Delsarte–Yudin bounds for 83 pure states on ℂP³ with the logarithmic repulsion −ln r

N = 83 pure states of a system with 4 levels act as classical particles. Unit vectors x and y have the distance r = √(1 − |⟨x,y⟩|²). The energy E sums −ln r over all 3403 pairs, and E₀ is its minimum.

Bounds are rounded outwards (lower ones down, upper ones up). Gaps come from the printed bounds, and shares of the gap are rounded so that they add up.

With t = |⟨x,y⟩|², a pair has f(t) = −½ ln(1 − t). The zonal polynomials of ℂP³ are P₁ = (4t − 1)/3, P₂ = (15t² − 10t + 1)/6, P₃ = (56t³ − 63t² + 18t − 1)/10, P₄ = (210t⁴ − 336t³ + 168t² − 28t + 1)/15, … By the addition theorem, each structure factor S_k = 1 + (2/83) Σ_pairs P_k(t) is a sum of squares. For h = Σ c_k P_k,
E = 3444.5 c₀ − 41.5 h(1) + Σ_pairs (f − h) + 41.5 Σ_(k≥1) c_k S_k,
so E₀ ≥ 3444.5 c₀ − 41.5 h(1) if h ≤ f and c₁, c₂, … ≥ 0.

Where should h touch f? The uniform moments are ⟨t^j⟩ = 1/4, 1/10, 1/20, 1/35, … If S₁ to S_m vanished, a particle's 82 partners would have Σ t^j = 83⟨t^j⟩ − 1 = 79/4, 73/10, 63/20, 48/35, … up to j = m. Rule m, the Gauss or Radau quadrature for these sums, puts w partners at each root t of a polynomial. As f's derivatives are nonnegative, its Hermite interpolant there is an h ≤ f. Each has c_k ≥ 0, and proves E₀ ≥ 41.5 Σ w f. The last column is the rule's own 1 + Σ w P_(m+1)(t), which no real configuration can make negative. All entries are calculated from the unrounded t and w.
m | polynomial | t (w) | f(t) | lower bound | S_(m+1)
1 | 328t − 79 | 0.241 (82) | 0.1378 | 468.8 | −6.4
2 | t(395t − 146) | 0 (28.57), 0.370 (53.43) | 0, 0.2307 | 511.60 | −2.5
3 | 1005t² − 550t + 43 | 0.094 (48.5), 0.453 (33.5) | 0.04963, 0.3014 | 518.949 | 0.56
At m = 4 the rule needs w = −94 at t = 0. Rule 3 has S₅ = 2.7, S₆ = −0.037, S₇ = 0.84, S₈ = 1.4, S₉ = 0.86.

For an explicit h of degree 3, round the nodes to 0.1, 0.1, 0.45, 0.45 (doubled where h is tangent). Calculated unrounded and shown to 6 decimals, f's divided differences are
order 0: 0.05268, 0.05268, 0.298919, 0.298919
order 1: 0.555556, 0.703538, 0.909091
order 2: 0.422807, 0.587294
order 3: 0.469966
h = 0.05268 + 0.555556(t − 0.1) + 0.422807(t − 0.1)² + 0.469966(t − 0.1)²(t − 0.45)
= −0.000762 + 0.517991t + 0.117329t² + 0.469966t³
= 0.163967 + 0.598218 P₁ + 0.258416 P₂ + 0.083922 P₃.
Here f − h = (t − 0.1)²(t − 0.45)² f⁽⁴⁾(ξ)/24 ≥ 0, h(1) = 1.104523 and E₀ ≥ 518.94.

Rule 3 violates S₆ ≥ 0. Linear programs go further, with h ≤ f proved in interval arithmetic.
degree | k > 3 held at S_k ≈ 0 | nearest shells t (w) with w ≥ 0.01, uncertified | lower bound | next S_k ≤ −0.002 (k ≤ 16) | seconds
6 | 6 | 0 (0.39), 0.096 (48.21), 0.453 (33.4) | 518.961 | – | 0.05

The best of 743 numerical descents has, numerically, 83 inequivalent sites, with t from 6×10⁻⁵ to 0.577. Its verified energy gives 518.961 ≤ E₀ ≤ 519.675. Random positions average 567.17, so the correlation energy (the amount that the upper bound saves) is 47.50. Relative to the correlation energy, the gap is 107% at degree 1, 17% at 2, 1.5% at 3 and 1.5% at 6.

Of the remaining gap of 0.714, Σ (f − h) supplies 66.0% (all shares are uncertified, and from unrounded values). Here the trial's pairs are assigned to the relaxed optimum's nearest shell in t:
r | partners, relaxed | partners, trial | share of gap
0.740 | 33.4 | 32.22 | 48.8%
0.951 | 48.2 | 41.45 | 15.9%
1.000 | 0.39 | 8.34 | 1.3%
The S_k supply 34.0%. Forbidding P_k at degree 6 adds the last column to the relative gap. A 0 means zero within the solvers' tolerance.
k | c_k | relaxed S_k | trial S_k | share of gap | loss
1 | 0.597 | 0 | 4.2×10⁻⁶ | under 0.1% | 860%
2 | 0.256 | 0 | 0.00057 | 0.9% | 95%
3 | 0.0792 | 0 | 0.011 | 5.1% | 14%
4 | 0 | 0.57 | 1.0 | 0% | 0
5 | 0 | 2.7 | 1.8 | 0% | 0
6 | 0.00752 | 0 | 0.64 | 28.0% | 0.024%

No slack term can exceed the gap, so a ground state has every r ≥ 0.17 (by interval bounds on the last f − h; the trial's least is 0.650) and S₁ ≤ 0.714/(41.5c₁) ≤ 0.029.